Infinite repulsion and resonating singlets on a graph of seven sites and 14 bonds

N electrons, at most one to a site, have the one-particle Hamiltonian T for each spin. Enclose the lowest eigenvalue E₀ for
  (a) T = (−2c₁†c₂ − 4c₁†c₃ − 4c₁†c₄ − 2c₂†c₃ − 2c₂†c₄ − 2c₂†c₅ − 2c₂†c₆ − 4c₂†c₇ − 5c₃†c₄ − c₃†c₅ − c₄†c₅ − c₅†c₆ − 2c₅†c₇ − 2c₆†c₇ + h.c.) − 6c₁†c₁ − 7c₂†c₂ − 7c₃†c₃ − 7c₄†c₄ − 3c₅†c₅ + c₆†c₆ − 7c₇†c₇; N = 6
  (b) T = (−c₁†c₂ − c₁†c₃ − c₁†c₄ − c₂†c₃ − c₂†c₄ − c₂†c₅ − c₂†c₆ − c₂†c₇ − 2c₃†c₄ − c₃†c₅ − c₄†c₅ − c₅†c₆ − c₅†c₇ − c₆†c₇ + h.c.) − c₂†c₂ − 2c₃†c₃ − c₄†c₄ − 2c₅†c₅ + c₆†c₆; N = 6
  (c) T = (−2c₁†c₂ − 4c₁†c₃ + 2c₁†c₄ − 2c₂†c₃ + c₂†c₄ − 4c₂†c₅ − 2c₂†c₆ − 2c₂†c₇ + 3c₃†c₄ − c₃†c₅ + c₄†c₅ − 2c₅†c₆ − 2c₅†c₇ − c₆†c₇ + h.c.) − 7c₁†c₁ − 7c₂†c₂ − 9c₃†c₃ − c₄†c₄ − 9c₅†c₅ + c₆†c₆; N = 6

Bounds are rounded outwards (lower ones down, upper ones up). Percentages come from the rounded numbers as printed.

(a) Let P remove double occupancy, so that the Hamiltonian is H = PTP, summed over spins. For b = Σ vᵢcᵢ, the positive operator bPb†, summed over spins, acts as 2Σ vᵢ²(1 − nᵢ) minus the cross terms of b†b (Brandt and Giesekus). With b = 2c₁ + c₂ + 2c₃ + 2c₄, 2c₂ + c₅ + c₆ + 2c₇, c₃ + c₄ + c₅, the vᵢ² add to (4, 5, 5, 5, 2, 1, 4), and
  H = Σ bPb† − 52 + 2n₁ + 3n₂ + 3n₃ + 3n₄ + n₅ + 3n₆ + n₇.
Filling the six sites with the smallest coefficients gives E₀ ≥ −52 + 13 = −39.

Apply every b† of both spins to the vacuum, and then P. Each Pb† annihilates the result, since Pb†P = Pb† and b†² = 0. Up to a common factor, each b†↑b†↓ places one singlet (i,j) = (c†ᵢ↑c†ⱼ↓ + c†ⱼ↑c†ᵢ↓)/√2 with amplitude vᵢvⱼ. Two coverings of the same sites form loops together, and overlap by (−½)^(N/2 − loops). Each row collects the coverings with the same empty sites:
empty sites | state | squared norm
1 | 4(2,3)(4,5)(6,7) + 4(2,4)(3,5)(6,7) | 16 + 16 − 16 = 16
2 | 8(1,3)(4,5)(6,7) + 8(1,4)(3,5)(6,7) | 64 + 64 − 64 = 64
3 | 4(1,2)(4,5)(6,7) | 16
4 | 4(1,2)(3,5)(6,7) | 16
5 | 4(1,2)(3,4)(6,7) | 16
6 | 4(1,2)(3,4)(5,7) + 16(1,3)(2,7)(4,5) + 16(1,4)(2,7)(3,5) | 16 + 256 + 256 + 32 + 32 − 256 = 336
7 | 2(1,2)(3,4)(5,6) + 8(1,3)(2,6)(4,5) + 8(1,4)(2,6)(3,5) | 4 + 64 + 64 + 8 + 8 − 64 = 84
The squares vanish on this state. Its energy is the rest of H with every nᵢ = 1, less the empty sites' coefficients averaged by these norms: ⟨H⟩ = −36 − (16·2 + 432·3 + 100)/548 = −5289/137 ≤ −38.6058.

Hence −39 ≤ E₀ ≤ −38.6058, a gap of 25% of the trial energy's depth below the best single configuration (at −37). Numerically (uncertified) E₀ ≈ −38.7043, so the lower bound has 75% of the slack.

(b) With b = c₁ + c₂ + c₃ + c₄, c₂ + c₅ + c₆ + c₇, c₃ + c₄ + c₅, the vᵢ² add to (1, 2, 2, 2, 2, 1, 1), and
  H = Σ bPb† − 22 + 2n₁ + 3n₂ + 2n₃ + 3n₄ + 2n₅ + 3n₆ + 2n₇.
Filling the six sites with the smallest coefficients gives E₀ ≥ −22 + 14 = −8.

The projected product has the parts
empty sites | state | squared norm
1 | (2,3)(4,5)(6,7) + (2,4)(3,5)(6,7) | 1 + 1 − 1 = 1
2 | (1,3)(4,5)(6,7) + (1,4)(3,5)(6,7) | 1 + 1 − 1 = 1
3 | (1,2)(4,5)(6,7) | 1
4 | (1,2)(3,5)(6,7) | 1
5 | (1,2)(3,4)(6,7) | 1
6 | (1,2)(3,4)(5,7) + (1,3)(2,7)(4,5) + (1,4)(2,7)(3,5) | 1 + 1 + 1 + 1/2 + 1/2 − 1 = 3
7 | (1,2)(3,4)(5,6) + (1,3)(2,6)(4,5) + (1,4)(2,6)(3,5) | 1 + 1 + 1 + 1/2 + 1/2 − 1 = 3
So ⟨H⟩ = −5 − (6·2 + 5·3)/11 = −82/11 ≤ −7.4545.

Hence −8 ≤ E₀ ≤ −7.4545, a gap of 38% of the trial energy's depth below the best single configuration (at −6). Numerically E₀ ≈ −7.5660, so the lower bound has 80% of the slack.

(c) With b = 2c₁ + c₂ + 2c₃ − c₄, 2c₂ + 2c₅ + c₆ + c₇, c₃ − c₄ + c₅, the vᵢ² add to (4, 5, 5, 2, 5, 1, 1), and
  H = Σ bPb† − 46 + n₁ + 3n₂ + n₃ + 3n₄ + n₅ + 3n₆ + 2n₇.
Filling the six sites with the smallest coefficients gives E₀ ≥ −46 + 11 = −35.

The projected product has the parts
empty sites | state | squared norm
1 | −2(2,3)(4,5)(6,7) − (2,4)(3,5)(6,7) | 4 + 1 − 2 = 3
2 | −4(1,3)(4,5)(6,7) − 2(1,4)(3,5)(6,7) | 16 + 4 − 8 = 12
3 | −2(1,2)(4,5)(6,7) | 4
4 | 2(1,2)(3,5)(6,7) | 4
5 | −2(1,2)(3,4)(6,7) | 4
6 | −4(1,2)(3,4)(5,7) − 8(1,3)(2,7)(4,5) − 4(1,4)(2,7)(3,5) | 16 + 64 + 16 + 16 + 8 − 32 = 88
7 | −4(1,2)(3,4)(5,6) − 8(1,3)(2,6)(4,5) − 4(1,4)(2,6)(3,5) | 16 + 64 + 16 + 16 + 8 − 32 = 88
So ⟨H⟩ = −32 − (11 + 104·3 + 88·2)/203 = −6995/203 ≤ −34.4581.

Hence −35 ≤ E₀ ≤ −34.4581, a gap of 37% of the trial energy's depth below the best single configuration (at −33). Numerically E₀ ≈ −34.5989, so the lower bound has 74% of the slack.